A wire network of five cells at flux 3/8 per square

· · · 1 ·
2 3 1 1 1
4 5 · · ·

Equal digits mark the unit squares of one cell, and thin wires follow the cells' outlines. With f = 3/8 flux quanta per square, bound the lowest eigenvalue λ of (−i d/ds − a)², where a is the vector potential along a wire and junctions are Kirchhoff. In a superconductor, λ sets the Little–Parks shift of Tc.

Bounds are rounded outwards (lower ones down, upper ones up). Percentages come from the printed bounds.

From the picture's lower left corner, the junctions are at A(1, 2), B(2, 2), C(0, 1), D(1, 1), E(2, 1), F(1, 0). A ring of length P whose flux is δ from an integer costs at least (2πδ/P)². Share out each wire's kinetic energy among rings:

cells enclosed | wires | P | flux | level | share | share×level ≥
1 | BE BE′ | 10 | 3/2 | π²/100 | 3/4 | 0.0740
2 | AC AD CD | 4 | 3/8 | 9π²/256 | 1/4 | 0.0867
3 | AB AD BE DE | 4 | 3/8 | 9π²/256 | 1/4 | 0.0867
4 | CD CF DF | 4 | 3/8 | 9π²/256 | 1/4 | 0.0867
5 | DE DF EF | 4 | 3/8 | 9π²/256 | 1/4 | 0.0867
1, 2, 3, 5 | AB AC BE′ CD DF EF | 16 | 21/8 | 9π²/4096 | 1/4 | 0.0054

No wire's shares may exceed 1 in all, and each wire collects share×level from every ring through it. The phase θ is for later.

wire | cells beside it | ℓ | θ = 2πf∫x dy | share used | cost per probability
AB | 3 | 1 | 0 | 1/2 | 0.0867 + 0.0054 = 0.0921
AC | 2 | 2 | 0 | 1/2 | 0.0867 + 0.0054 = 0.0921
AD | 2, 3 | 1 | −3π/4 | 1/2 | 0.0867 + 0.0867 = 0.1734
BE | 1, 3 | 1 | −3π/2 | 1 | 0.0740 + 0.0867 = 0.1607
BE′ | 1 | 9 | −9π/2 | 1 | 0.0740 + 0.0054 = 0.0794
CD | 2, 4 | 1 | 0 | 3/4 | 0.0867 + 0.0867 + 0.0054 = 0.1788
CF | 4 | 2 | 0 | 1/4 | 0.0867
DE | 3, 5 | 1 | 0 | 1/2 | 0.0867 + 0.0867 = 0.1734
DF | 4, 5 | 1 | −3π/4 | 3/4 | 0.0867 + 0.0867 + 0.0054 = 0.1788
EF | 5 | 2 | −3π/2 | 1/2 | 0.0867 + 0.0054 = 0.0921

The cheapest wire bounds the whole, so λ ≥ 0.0794, set by BE′. From above, London's trial state has constant modulus. If its phase winds (2, 0, 0, 1, 0) times around the cells, its loop currents 2πj obey Kirchhoff's equations, with lengths as resistances and winding − flux as the source:

10j₁ − j₃ = 2 − 3/2
4j₂ − j₃ − j₄ = −3/8
−j₁ − j₂ + 4j₃ − j₅ = −3/8
−j₂ + 4j₄ − j₅ = 1 − 3/8
−j₃ − j₄ + 4j₅ = −3/8

Thus j ≈ (0.0365, −0.1011, −0.1352, 0.1057, −0.1011), and Σj×(right side) ≈ 0.21084. Times 4π², over the total length 21, this gives λ ≤ 0.3964. The windings (2, 0, 0, 0, 1) give the next-lowest value, 0.4025.

Solving on each wire gives an exact count. The levels below k² number Σ⌊kℓ/π⌋ plus the negative pivots of the Hermitian matrix with diagonal Σ cot kℓ and off-diagonals −Σexp(iθ)/sin kℓ.

Here every kℓ is below π, so only the pivots count.

k | pivots, A to F | count
0.3203 | 7.37, 0.885, 4.73, 7.47, 0.583, 0.829 | 0
0.3204 | 7.37, 0.869, 4.72, 7.43, 0.468, −0.136 | 1

The count gives 0.102592 ≤ λ ≤ 0.102657. The rings reach 77% of that upper bound, and London's exceeds it by 286%.

The three methods at this and other fields:

flux f | rings' bound, best shares | λ | London's bound | windings
1/20 | 0.0127 | 0.0191 to 0.0192 | 0.0193 | (0, 0, 0, 0, 0)
1/10 | 0.0476 | 0.0754 to 0.0755 | 0.0769 | (0, 0, 0, 0, 0)
1/5 | 0.0235 | 0.0720 to 0.0721 | 0.153 | (1, 0, 0, 0, 0)
3/10 | 0.0538 | 0.0831 to 0.0832 | 0.324 | (1, 0, 1, 0, 0)
3/8 | 0.0816 | 0.102592 to 0.102657 | 0.397 | (2, 0, 0, 1, 0)
2/5 | 0.0588 | 0.0991 to 0.0992 | 0.377 | (2, 1, 0, 0, 1)
1/2 | 0.0592 | 0.0747 to 0.0748 | 0.315 | (2, 0, 1, 1, 0)